A bulk donor with spin–orbit coupling along one axis, in a Zeeman field

In effective atomic units, H = ½p² + σ_yp_z − 0.2σ_z − 1/r, with Pauli matrices σ. Enclose E, the lowest level with L_z = m = 0 and even parity under z → −z combined with σ_z, in the 3D continuum.

Bounds, including intermediate ones, are rounded outwards (lower ones down, upper ones up). Gaps and percentages come from the printed numbers.

Without the attraction, H₀ has the lowest band ½p² − √(p_z² + 0.2²). At its minimum the spin makes an angle with the field whose cosine is 0.2, and the energy is E₀ = −1²/2 − 0.2²/2 = −0.52.

Absorbing the coupling into a matrix gauge field costs at most 1/2, so the diamagnetic inequality gives E ≥ −0.5 − 0.5 − 0.2 = −1.2. Giving 0.25p² to the attraction puts its lowest level in this sector, n = 1, at −0.5/0.5. Then the band of H₀ − 0.25p² starts at −1²/1 − 0.5·0.2²/2 = −1.01. Together, E ≥ −2.0100. From above, the trial function e^(−λr) with nℓ, spin = 1s, ↑ has ⟨H⟩ = 0.5λ² − λ − 0.2, and λ = 1 gives E ≤ −0.7.

To prove E ≥ ε, show that H − ε has no negative eigenvalue. For a share t of the kinetic energy, write H − ε = [t(p² + λ²)/2 − 1/r] + W. The bracket is diagonal in the Sturmians, which are Coulomb functions with the common exponent λ and ⟨1/r⟩ = 1. Its entries are tλn − 1, with n = radial nodes + ℓ + 1, so only the first few are negative. If W ≥ 0, then W ≥ WP(PWP)⁻¹PW for any projector P (Aronszajn), and with P on a few Sturmians that leaves a finite matrix. For one function φ, with w = ⟨s, Wφ⟩ on each Sturmian s, the determinant changes sign, so that one negative eigenvalue is lifted, if ⟨φ, Wφ⟩ + Σw²/(tλn − 1) < 0. Sturmians left out of a table have w = 0.

Take t = 0.37, λ = 1.8 and ε = −1.43. Then the band of H₀ − 0.185p² starts at −1²/1.26 − 0.63·0.2²/2 ≥ −0.80626. That is at least ε + tλ²/2 = −0.8306, so W ≥ 0. For the single Sturmian φ with nℓ, spin = 1s, ↑,
  Wφ = [1.134/r − 0.19 + σ_yp_z − 0.2σ_z]φ.
The table has each operator's element between s and φ at λ = 1. By scaling, w is their sum with the weights −0.19/1.8 ≈ −0.10556, 1 and −0.2/1.8 ≈ −0.11111, plus 1.134 for s = φ.
s (nℓ, spin) | overlap | σ_yp_z | σ_z | w | tλn − 1 | w²/(tλn − 1)
1s, ↑ | 1 | 0 | 1 | 0.9173 | −0.334 | −2.519
2s, ↑ | −√2/2 | 0 | −√2/2 | 0.1532 | 0.332 | 0.07069
2p, ↓ | 0 | −√2/2 | 0 | −0.7071 | 0.332 | 1.506
The last column and ⟨φ, Wφ⟩ = 0.9173 add up to −0.025 < 0. That lifts the bracket's only negative entry, so E ≥ −1.43.

A mixture φ = Σ c·s does better, at t = 0.39, λ = 1.3 and ε = −1.25. Then the band of H₀ − 0.195p² starts at −1²/1.22 − 0.61·0.2²/2 ≥ −0.83188. That covers ε + tλ²/2 = −0.92045. With ⟨X⟩ for ⟨s, Xφ⟩ at λ = 1.3,
  w = ⟨s, Wφ⟩ = 0.793·n·c + 0.405⟨1⟩ + ⟨σ_yp_z⟩ − 0.2⟨σ_z⟩.
s (nℓ, spin) | c | ⟨1⟩ | ⟨σ_yp_z⟩ | ⟨σ_z⟩ | w | tλn − 1 | w²/(tλn − 1)
1s, ↑ | 15 | 10.99 | −2.828 | 10.99 | 11.32 | −0.493 | −259.9
2s, ↑ | 1 | −6.620 | 0 | −6.620 | 0.2289 | 0.014 | 3.743
2p, ↓ | 4 | 6.15385 | −10.6066 | −6.15385 | −0.5395 | 0.014 | 20.79
3s, ↑ | 0 | −0.9421 | 1.633 | −0.9421 | 1.440 | 0.521 | 3.980
3p, ↓ | 0 | −3.077 | −1.000 | 3.077 | −2.862 | 0.521 | 15.72
3d, ↑ | 0 | 0 | 4.619 | 0 | 4.619 | 0.521 | 40.95
Here Σ cw = 167.9 and the last column sums to −174.7. Their total is negative, so E ≥ −1.25.

Now P takes all Sturmians with n ≤ N. The upper bound is Rayleigh–Ritz's in the same shells, with its own λ, and both are checked in interval arithmetic.
N | functions | λ | t | lower | upper | gap/binding | seconds, given λ
1 | 1 | 1.7 | 0.39 | −1.44 | −0.70 | 1.3 | 0.009
2 | 3 | 1.5 | 0.34 | −1.18 | −0.96 | 0.40 | 0.009
3 | 6 | 1.5 | 0.31 | −1.105 | −1.044 | 0.11 | 0.009
5 | 15 | 1.5 | 0.3 | −1.0738 | −1.0706 | 0.0058 | 0.01
7 | 28 | 1.5 | 0.3 | −1.072364 | −1.072236 | 2.3e-4 | 0.01
10 | 55 | 1.5 | 0.3 | −1.07231109 | −1.07231025 | 1.5e-6 | 0.01
14 | 105 | 1.5 | 0.3 | −1.07231078264 | −1.07231078171 | 1.7e-9 | 0.02
λ and t are only roughly tuned in each row, so a row can do worse than an earlier bound. The binding energy obeys 0.55231078171 ≤ E₀ − E ≤ 0.55231078264, and relative gaps use its lower end. The earlier lower bounds fall short of the best upper one by 23% (diamagnetic inequality), 170% (shared kinetic energy), 65% (one-function projection) and 32% (mixture).

Perturbation theory from −1/2 adds −0.2 at first order, and −0.5 (ℓ = 1) at second order. Its total, −1.200, is below the best lower bound by 23% of the binding energy.

Keeping only the lowest angular momenta, at N = 7 and the same λ, with t searched afresh:
max ℓ | its weight in ψ at N = 14 (uncertified) | lower | upper
0 | 0.6309 | −1.43 | −0.69
1 | 0.2476 | −1.170 | −0.976
2 | 0.0970 | −1.101 | −1.049
3 | 0.0183 | −1.0774 | −1.0670
4 | 0.0051 | −1.0735 | −1.0711

The best Ritz function's moments (uncertified), with the first trial's in brackets, are ⟨1/r⟩ ≈ 1.09 (1.00), ⟨r⟩ ≈ 1.37 (1.50), ⟨σ_yp_z⟩ ≈ −0.871 (0) and ⟨σ_z⟩ ≈ 0.466 (1.00).

Other levels, bounded the same way:
sector | level | lower | upper | level − E ≥ | ≤
m = 0, odd parity | 1 | −0.97394 | −0.97393 | 0.09837 | 0.09839
m = 1, even parity | 1 | −0.64806 | −0.64805 | 0.42425 | 0.42427
m = 1, odd parity | 1 | −0.64451 | −0.64450 | 0.42780 | 0.42782

Varying the Zeeman field:
Zeeman field | E₀ | binding at least | at most
0 | −0.5 | 0.49999 | 0.50001
0.1 | −0.505 | 0.52572 | 0.52573
0.2 | −0.52 | 0.55231 | 0.55232
0.4 | −0.58 | 0.60322 | 0.60328
0.8 | −0.82 | 0.66022 | 0.66024